An off-centre donor in a parabolic well and a perpendicular magnetic field

The confinement has ω_z = 0.5, and B = 3 lies along z. In effective atomic units and without spin, H = ½(p + A)² + 0.125(z − 2)² − 1/r, with A = (−1.5y, 1.5x, 0). Enclose E, the lowest level with L_z = m = −3, in the 3D continuum.

Bounds, including intermediate ones, are rounded outwards (lower ones down, upper ones up). Gaps and percentages come from the printed numbers.

In this sector H = H₀ − 1/r with H₀ = ½p² + 1.125ρ² + 0.125z² − ½z − 4, where ρ² = x² + y². Its transverse frequency is 1.5. Its spectrum in the sector starts at E₀ = 4·1.5 + 0.5·0.5 − 4.5 = 1.75.

Dropping the harmonic terms leaves the Coulomb level n = 4, so E ≥ −1/32 − 4.5. By the diamagnetic inequality, 0.27(p + A)² − 1/r ≥ −0.5/0.54. The rest of H is at least 0.8595, so E ≥ −0.0665. The tangent 1.125ρ² ≥ 4.4237 − 4.34875/ρ² turns |m| = 3 into 0.55 and n into 1.55, so dropping the well in z, E ≥ −0.2845. Giving 0.0485p² to the attraction puts its level n = 4 at −0.03125/0.097. Then H₀ − 0.0485p² starts at 6.25·√0.903 − 4.5 ≥ 1.4391. Together, E ≥ 1.1169. From above, the trial function r³ e^(−λr) with nℓ = 4f has ⟨H⟩ = 0.5λ² − 0.25λ − 4 + 22.8125/λ², and λ = 2.7 gives E ≤ 2.0993.

To prove E ≥ ε, show that H − ε has no negative eigenvalue. For a share t of the kinetic energy, write H − ε = [t(p² + λ²)/2 − 1/r] + W. The bracket is diagonal in the Sturmians, which are Coulomb functions with the common exponent λ and ⟨1/r⟩ = 1. Its entries are tλn − 1, with n = radial nodes + ℓ + 1, so only the first few are negative. If W ≥ 0, then W ≥ WP(PWP)⁻¹PW for any projector P (Aronszajn), and with P on a few Sturmians that leaves a finite matrix. For one function φ, with w = ⟨s, Wφ⟩ on each Sturmian s, the determinant changes sign, so that one negative eigenvalue is lifted, if ⟨φ, Wφ⟩ + Σw²/(tλn − 1) < 0. Sturmians left out of a table have w = 0.

Take t = 0.074, λ = 3 and ε = 1.18. Then H₀ − 0.037p² starts at 6.25·√0.926 − 4.5 ≥ 1.5143. That is at least ε + tλ²/2 = 1.513, so W ≥ 0. For the single Sturmian φ with nℓ = 4f,
  Wφ = [11.112/r − 9.68 + 1.125ρ² + 0.125z² − ½z]φ.
The table has each operator's element between s and φ at λ = 1. By scaling, w is their sum with the weights −9.68/3 ≈ −3.2267, 1.125/3³ ≈ 0.041667, 0.125/3³ ≈ 0.0046296 and −0.5/3² ≈ −0.055556, plus 11.112 for s = φ.
s (nℓ) | overlap | ρ² | z² | z | w | tλn − 1 | w²/(tλn − 1)
4f | 4 | 80 | 10 | 0 | 1.585 | −0.112 | −22.43
5f | −√2 | −60√2 | −15√2/2 | 0 | 0.9786 | 0.11 | 8.706
5g | 0 | 0 | 0 | 5√2 | −0.3928 | 0.11 | 1.403
6f | 0 | 40 | 5 | 0 | 1.690 | 0.332 | 8.603
6g | 0 | 0 | 0 | −√5 | 0.1242 | 0.332 | 0.04646
6h | 0 | −8√5 | 8√5 | 0 | −0.6625 | 0.332 | 1.322
7f | 0 | −4√30/3 | −√30/6 | 0 | −0.3085 | 0.554 | 0.1718
7h | 0 | 4√15/3 | −4√15/3 | 0 | 0.1913 | 0.554 | 0.06606
The last column and ⟨φ, Wφ⟩ = 1.585 add up to −0.53 < 0. That lifts the bracket's only negative entry, so E ≥ 1.18.

Now P takes all Sturmians with n ≤ N. The upper bound is Rayleigh–Ritz's in the same shells, with its own λ, and both are checked in interval arithmetic.
N | functions | λ | t | lower | upper | gap/binding | seconds, given λ
4 | 1 | 2.9 | 0.077 | 1.18 | 2.10 | 2.1 | 0.01
5 | 3 | 3.5 | 0.058 | 1.206 | 1.83 | 1.4 | 0.01
6 | 6 | 3 | 0.066 | 1.243 | 1.62 | 0.85 | 0.01
8 | 15 | 4 | 0.0424 | 1.275 | 1.45 | 0.39 | 0.02
10 | 28 | 4 | 0.0406 | 1.2969 | 1.362 | 0.15 | 0.02
13 | 55 | 4 | 0.03985 | 1.3052 | 1.3166 | 0.026 | 0.03
17 | 105 | 4 | 0.03974 | 1.306561 | 1.30726 | 0.0016 | 0.07
23 | 210 | 5 | 0.02833 | 1.306645 | 1.3066621 | 3.9e-5 | 0.3
31 | 406 | 5 | 0.028 | 1.306657238 | 1.306657337 | 2.2e-7 | 0.3
The binding energy obeys 0.443342663 ≤ E₀ − E ≤ 0.443342762, and relative gaps use its lower end. The earlier lower bounds fall short of the best upper one by 1320% (free atom), 310% (diamagnetic inequality), 359% (tangent), 43% (shared kinetic energy) and 29% (one-function projection).

Keeping only the lowest angular momenta, at N = 23 and the same λ, with t searched afresh:
max ℓ | its weight in ψ at N = 31 (uncertified) | lower | upper
3 | 0.3785 | 1.10 | 1.79
4 | 0.2008 | 1.20 | 1.70
5 | 0.1752 | 1.256 | 1.54
6 | 0.1052 | 1.276 | 1.48
7 | 0.0659 | 1.290 | 1.42

The best Ritz function's moments (uncertified), with the first trial's in brackets, are ⟨1/r⟩ ≈ 0.476 (0.675), ⟨ρ²⟩ ≈ 2.60 (2.74), ⟨z²⟩ ≈ 3.29 (0.343) and ⟨z⟩ ≈ 1.52 (0).

Varying B:
B | E₀ | binding at least | at most
1.05 | 0.775 | 0.31501 | 0.31503
2.1 | 1.3 | 0.39590 | 0.39591
3 | 1.75 | 0.44334 | 0.44335
4.2 | 2.35 | 0.49313 | 0.49314

The sector's lowest level of H + gz is concave in g, and its slope is the mean ⟨z⟩. So the chords between lower bounds at ±g and E ≤ 1.306657337 enclose that mean.
g | lower at g | lower at −g | mean ≥ | ≤
0.1 | 1.439621888 | 1.134601201 | 1.32 | 1.73
0.01 | 1.321640810 | 1.291282404 | 1.498 | 1.538
0.002 | 1.309685112 | 1.303613714 | 1.5138 | 1.5219